Delsarte–Yudin and Cohn–Woo three-point bounds for 22 particles on the sphere S³ with the Coulomb repulsion 1/r

N = 22 classical particles lie on the unit sphere in ℝ⁴, and r is the chord between two. The energy E sums 1/r over all 231 pairs, and E₀ is its minimum.

Bounds are rounded outwards (lower ones down, upper ones up). The percentages that pairs and triples leave or close come from the printed bounds.

With t = x·y = 1 − r²/2, a pair has f(t) = 1/(2 − 2t)^(1/2). The zonal polynomials of S³ are P₁ = t, P₂ = (4t² − 1)/3, P₃ = 2t³ − t, P₄ = (16t⁴ − 12t² + 1)/5, P₅ = (16t⁵ − 16t³ + 3t)/3, P₆ = (64t⁶ − 80t⁴ + 24t² − 1)/7, … By the addition theorem, each structure factor S_k = 1 + (1/11) Σ_pairs P_k(t) is a sum of squares. For h = Σ c_k P_k,
E = 242 c₀ − 11 h(1) + Σ_pairs (f − h) + 11 Σ_(k≥1) c_k S_k,
so E₀ ≥ 242 c₀ − 11 h(1) if h ≤ f and c₁, c₂, … ≥ 0.

Where should h touch f? The uniform moments are ⟨t^j⟩ = 0, 1/4, 0, 1/8, 0, 5/64, … If S₁ to S_m vanished, a particle's 21 partners would have Σ t^j = 22⟨t^j⟩ − 1 = −1, 9/2, −1, 7/4, −1, 23/32, … up to j = m. Rule m, the Gauss or Radau quadrature for these sums, puts w partners at each root t of a polynomial. As f's derivatives are nonnegative, its Hermite interpolant there is an h ≤ f. Each has c_k ≥ 0, and proves E₀ ≥ 11 Σ w f. The last column is the rule's own 1 + Σ w P_(m+1)(t), which no real configuration can make negative. All entries are calculated from the unrounded t and w.
m | polynomial | t (w) | f(t) | lower bound | S_(m+1)
1 | 21t + 1 | −1/21 (21) | 0.6908 | 159.5 | −5.9
2 | (t + 1)(40t − 7) | −1 (3.98), 7/40 (17.02) | 0.5000, 0.7785 | 167.64 | −5.8
3 | 34t² + 6t − 7 | −0.550 (9.58), 0.374 (11.42) | 0.5679, 0.8937 | 172.12 | −2.1
4 | (t + 1)(42t² − 2t − 7) | −1 (1.19), −0.385 (10.25), 0.433 (9.56) | 0.5000, 0.6008, 0.9389 | 173.017 | −0.70
5 | 8t³ + 6t² − 2t − 1 | −0.872 (2.23), −0.322 (9.65), 0.445 (9.12) | 0.5168, 0.6149, 0.9488 | 173.134 | 3.1
At m = 6, the rule has a root outside (−1, 1). Rule 5 has S₇ = 2.8, S₈ = −1.2, S₉ = 0.55, S₁₀ = 1.3, S₁₁ = 1.0. Imposing S_k ≥ 0 up to k = 20 gives 173.151.

For an explicit h of degree 5, round the nodes to −0.85, −0.85, −0.3, −0.3, 0.45, 0.45 (doubled where h is tangent). Calculated unrounded and shown to 5 decimals, f's divided differences are
order 0: 0.51988, 0.51988, 0.62017, 0.62017, 0.95346, 0.95346
order 1: 0.14051, 0.18236, 0.23853, 0.44439, 0.86678
order 2: 0.0761, 0.10212, 0.27448, 0.5632
order 3: 0.04732, 0.13258, 0.38496
order 4: 0.06559, 0.19414
order 5: 0.09889
h = 0.51988 + 0.14051(t + 0.85) + 0.0761(t + 0.85)² + 0.04732(t + 0.85)²(t + 0.3) + 0.06559(t + 0.85)²(t + 0.3)² + 0.09889(t + 0.85)²(t + 0.3)²(t − 0.45)
= 0.70591 + 0.34699t + 0.26737t² + 0.27703t³ + 0.24853t⁴ + 0.09889t⁵
= 0.80382 + 0.51641 P₁ + 0.34033 P₂ + 0.18796 P₃ + 0.07767 P₄ + 0.01854 P₅.
Here f − h = (t + 0.85)²(t + 0.3)²(t − 0.45)² f⁽⁶⁾(ξ)/720 ≥ 0, h(1) = 1.9447 and E₀ ≥ 173.13.

Could real particles follow rule 5? Call its shells A, B, C. The polynomials ℓ_a = Σ ℓ_ak P_k that are 1 on shell a and 0 on the others are 0.1473 − 0.1689 P₁ + 1.0354 P₂, 0.3268 − 1.014 P₁ − 1.778 P₂, 0.5259 + 1.1828 P₁ + 0.7426 P₂. Sums of their products would be uniform averages, so a pair in shell c, at t, would carry 22 Σ ℓ_ak ℓ_bk P_k(t)/n_k − ℓ_a(1)δ_bc − ℓ_b(1)δ_ac triangles with the other sides a and b, where n_k = 1, 4, 9 counts harmonics. The table uses the unrounded t and ℓ, and takes each triangle on one of its sides.
ab on c | Gram determinant | count
AA on A | −2.61 | 0.098
AB on A | −1.116 | −0.363
AC on A | −0.043 | 1.492
BB on A | −0.15 | 2.681
BC on A | 0.188 | 7.336
CC on A | −0.501 | 0.29
BB on B | 0.621 | 3.952
BC on B | 0.687 | 4.084
CC on B | 0.373 | 3.342
CC on C | 0.583 | 4.509
The count is negative for AB on A. The count is positive, although a negative determinant forbids the triangle, for AA on A, AC on A, BB on A and CC on A.

For three distinct particles x, y, z let u = x·y, v = x·z, p = y·z − uv and q = (1 − u²)(1 − v²). The zonal polynomials of the azimuths about x become Q₀ = 1, Q₁ = p, Q₂ = (3p² − q)/2, Q₃ = (5p³ − 3pq)/2, Q₄ = (35p⁴ − 30p²q + 3q²)/8, Q₅ = (63p⁵ − 70p³q + 15pq²)/8, … Averaged over triples, M_k[i, j] = 20⟨u^i v^j Q_k⟩ + ⟨u^(i+j) (1 − u²)^k⟩ is positive semidefinite, by the same addition theorem, and the Gram determinant requires q ≥ p². A semidefinite program adds this up to total degree D, and interval arithmetic verifies its bound.
D | moments | nearest shells t (w) with w > 0.06, uncertified | lower bound | seconds
10 | 66 | …, −0.93 (0.9), −0.48 (6.2), −0.17 (4.6), 0.45 (8.6), 0.56 (0.2) | 173.177 | 0.6
12 | 101 | …, −0.51 (4.5), −0.27 (5.2), −0.02 (1.2), 0.41 (5.1), 0.49 (3.7) | 173.2114 | 0.7
14 | 146 | …, −0.36 (5.4), −0.11 (2.4), 0.28 (1.3), 0.46 (7.5), 0.56 (0.3) | 173.2243 | 3.1
16 | 203 | …, −0.46 (6.2), −0.22 (3.1), 0.02 (1.4), 0.39 (3.8), 0.49 (4.9) | 173.2359 | 21

The best of 1000 numerical descents has, numerically, 3 kinds of site (12 + 8 + 2). Its pairs lie at t = −1 (×11), −0.545 (×12), −0.484 (×48), −0.407 (×6), −1/3 (×12), −0.297 (×24), 0 (×16), 0.297 (×24), 1/3 (×12), 0.407 (×6), 0.484 (×48), 0.545 (×12), where f = 0.5000, 0.5690, 0.5804, 0.5962, 0.6124, 0.6210, 0.7071, 0.8431, 0.8660, 0.9181, 0.9846, 1.048 (at the unrounded t). Its verified energy gives 173.2359 ≤ E₀ ≤ 173.2995. Random positions average 196.08, so the correlation energy (the amount that the upper bound saves) is 22.78. Pairs alone leave 0.65% of the correlation energy. Triples close 17.5% of that at D = 10, 40.7% at D = 12, 49.4% at D = 14 and 57.2% at D = 16, leaving 0.28%.

At D = 12 the gain over pairs (uncertified) falls to 5% without M₁, 48% without M₂, 66% without M₃ and 92% without M₄. It stays above 95% without any one of q ≥ p², M₀ and M₅. These tests don't cover the other constraints. At D = 16, S₁ to S₉ are 0, 0.00050, 0, 0.0032, 0.11, 3.6, 0.97, 0.70, 0.12 in the relaxed optimum (where 0 means under 10⁻⁴) and 0, 0.00028, 0, 0.039, 0, 4.1, 0, 1.3, 0 in the trial. On the trial, the certificate's slack comes from penalized triangles (29%), M₂ (25%), M₄ (22%), M₃ (8%), M₀ (7%) and smaller terms (9%). No pair's slack can exceed the gap, so interval bounds on it show that a ground state has every r ≥ 0.44.